Ground state of 5 logarithmic charges on the half-line x > −2 beside 2 fixed charges

5 classical unit charges move on the half-line x > −2, with the pair energy −ln|x − x′|. Each also has the energy U(x) = (1/2)x − (1/2) ln|x + 2| − 2 ln|x|, from a uniform field, a charge 1/2 fixed at −2 and a charge 2 fixed at 0. Find the lowest energy E₀, and how many charges lie on each side of 0.

Bounds, including the cost of any other n, are rounded outwards (lower ones down, upper ones up). Gaps come from the printed bounds.

With the order fixed, and the number n of charges left of 0, every term is convex, so the energy lies above its tangent plane and a stationary point is that sector's minimum. Following Stieltjes, let y = Π(x − x_i). The force on x_i from the other mobile charges is y″/(2y′), and must equal U′ = 1/2 − (1/2)/(x + 2) − 2/x. So (x² + 2x)y″ + (−x² + 3x + 8)y′ vanishes at all 5 zeros of y, and is a multiple of y. The leading power fixes the factor as −5x + λ, with λ still free.

Moving −5xy to the left leaves a tridiagonal eigenvalue problem for λ:
1 ↦ 5x
x ↦ 4x² + 3x + 8
x² ↦ 3x³ + 8x² + 20x
x³ ↦ 2x⁴ + 15x³ + 36x²
x⁴ ↦ x⁵ + 24x⁴ + 56x³
x⁵ ↦ 35x⁵ + 80x⁴
The leading minors of λ minus this matrix, by the three-term recursion, are
λ
λ² − 3λ − 40
λ³ − 11λ² − 96λ + 320
λ⁴ − 26λ³ − 39λ² + 2084λ − 480
λ⁵ − 50λ⁴ + 473λ³ + 4252λ² − 39744λ − 24320
λ⁶ − 85λ⁵ + 2143λ⁴ − 10223λ³ − 185444λ² + 1200000λ + 889600

The last has 6 real roots. Each gives a y with a different n, as isolating its zeros in interval arithmetic shows, so every sector is covered. Σx and E use the unrounded zeros.
λ | Σx | zeros | n | E, at least
−8.685 | 43.685 | 1.763, 4.086, 7.361, 11.909, 18.567 | 0 | −21.8551
−0.674 | 35.674 | −1.762, 2.928, 6.239, 10.801, 17.468 | 1 | −24.362760
7.597 | 27.403 | −1.86, −1.272, 4.823, 9.498, 16.214 | 2 | −23.3503
17.08 | 17.92 | −1.904, −1.51, −0.872, 7.647, 14.559 | 3 | −18.8837
28.288 | 6.712 | −1.93, −1.643, −1.173, −0.61, 12.069 | 4 | −10.6450
41.394 | −6.394 | −1.947, −1.728, −1.364, −0.91, −0.444 | 5 | 1.8630
Each sector attains its E, so −24.362760 ≤ E₀ ≤ −24.362759, with n = 1. Any other n costs at least 1.0 more. For n = 1, y ≈ x⁵ − 35.67x⁴ + 400.1x³ − 1425x² − 511.8x + 6074.

Cluster bounds, for comparison. Averaging over all subsets of m charges, E is 20/(m(m − 1)) times the mean energy of a subset in the weaker field tU, with t = (m − 1)/4. The same equation gives a subset's minimum. The last column is the gap per pair, relative to the unit coupling.
m | t | best positions | minimum | factor | lower bound | gap
2 | 1/4 | −1.743, 11.828 | −3.01885 | 10 | −30.189 | 58%
3 | 1/2 | −1.755, 5.431, 14.78 | −8.20159 | 10/3 | −27.339 | 30%
4 | 3/4 | −1.76, 3.699, 8.681, 16.406 | −15.34636 | 5/3 | −25.578 | 12%